Rydberg blockade on a 14-site patch of the square lattice, at detuning Δ = 1

14 atoms sit on a square grid of spacing 1 (dots are empty):
  1  .  .  2
  3  4  5  6
  7  8  9 10
 11 12 13 14
A radius of 2.1 blockades 45 pairs. No such pair may be doubly excited. In units of half the Rabi frequency, H = −Σ σˣᵢ − Δk on the allowed configurations, where k counts excited atoms and Δ = 1. Bound the lowest energy E₀.

Bounds, including those on Hψ/ψ, ⟨k⟩ and the cliques' levels, are rounded outwards (lower ones down, upper ones up). Widths come from the printed bounds.

Keeping the blockade only inside the cliques {1,3,4,7}, {2,5,6,10}, {8,11}, {9,12,13,14} enlarges the space, which can only lower the energy. Each clique is then a superatom whose drive grows as √size, with lowest level −(1 + √(1 + 4×4))/2 > −2.562 and −(1 + √(1 + 4×2))/2 = −2, so E₀ ≥ −3×2.562 − 2 = −9.686.

Off-diagonal elements are ≤ 0, so E₀ ≥ min Hψ/ψ for any ψ > 0 (Barta). The N(k) configurations with k excitations leave at most F(k) atoms free to be excited. Take ψ = 0.7ᵏ. Then Hψ/ψ (last column) is lowest for an excited set that leaves the most free:
k | N | such a set | its free atoms | F | −k/0.7 − k − 0.7F ≥
0 | 1 | {} | {1…14} | 14 | −9.8
1 | 14 | {1} | {2,5,6,8…14} | 10 | −9.43
2 | 46 | {1,2} | {8,9,11,12,13,14} | 6 | −9.06
3 | 38 | {1,2,11} | {9,14} | 2 | −8.69
4 | 5 | {1,2,8,14} | {} | 0 | −9.72
So this ψ gives E₀ ≥ −9.80. From above, ψ = 0.7ᵏ weights the rows by N×0.49ᵏ ≈ 1, 6.86, 11.0, 4.47, 0.288. The unrounded weights give ⟨k⟩ ≥ 1.8388, so E₀ ≤ −(1 + 2/0.7)⟨k⟩ ≤ −7.09.

Now let ψ be any function of k. Barta gives E₀ ≥ −9.08 if every ratio r(k) = ψ(k+1)/ψ(k) has F(k)r(k) ≤ 9.08 − k − k/r(k−1). Rounding each down:
  r(0) = 9.08/14 → 0.648
  r(1) = (9.08 − 1 − 1/0.648)/10 → 0.653
  r(2) = (9.08 − 2 − 2/0.653)/6 → 0.669
  r(3) = (9.08 − 3 − 3/0.669)/2 → 0.797
and finally 9.08 − 4 − 4/0.797 ≈ 0.061 ≥ 0. This is a tridiagonal eigenproblem with squared off-diagonals (k+1)F(k) = 14, 20, 18, 8. Rayleigh's upper bound replaces F(k) by its mean (k+1)N(k+1)/N(k), giving 14, 2²×46/14 ≈ 13.1, 3²×38/46 ≈ 7.43, 4²×5/38 ≈ 2.11.

Or each excited atom brings its own factor:
atoms | neighbours | factor | true occupation ≈
1, 2 | 1: {3,4,7} | 0.95 | 0.49
11, 14 | 11: {3,7,8,12,13} | 0.95 | 0.40
3, 6 | 3: {1,4,5,7,8,11} | 0.5 | 0.03
7, 10 | 7: {1,3,4,8,9,11,12} | 0.5 | 0.02
12, 13 | 12: {4,7,8,9,11,13,14} | 0.5 | 0.04
4, 5 | 4: {1,3,5…9,12} | 0.55 | 0.08
8, 9 | 8: {3,4,5,7,9…13} | 0.55 | 0.08
Of the 104 configurations, none is worse than the first of these three:
  none excited, all free: −4×0.95 − 6×0.5 − 4×0.55 ≥ −9.000
  {3,10,12} excited, none free: −3 − 3/0.5 ≥ −9.000
  {3,6,12} excited, none free: −3 − 3/0.5 ≥ −9.000
So E₀ ≥ −9.000, against −9.80 with one factor.

Barta's and Rayleigh's bounds, each optimized separately, with parameters counted after symmetry and widths relative to the 3.6637 that driving provably gains below −4:
  ψ(k), from the two tridiagonal eigenvalues (4 parameters): [−9.0706, −7.1952], 51%
  a factor per excited atom (7 parameters): [−8.9894, −7.6146], 38%
  × a function of k (10 parameters): [−8.2706, −7.6321], 17%
  × a factor per free atom (16 parameters): [−7.7794, −7.6602], 3.3%
  × pair factors at distance 2 in the blockade graph (35 parameters): [−7.7079, −7.6621], 1.3%
  eigenvector (all 104 configurations): [−7.6638, −7.6637]

Eigenvectors also give E₀ ≥ −7.1184 at Δ = 0.75 and −8.271 at 1.25. By concavity in Δ, the ground state's ⟨k⟩ lies between 4(7.6637 − 7.1184) = 2.1812 and 4(8.271 − 7.6637) = 2.4292.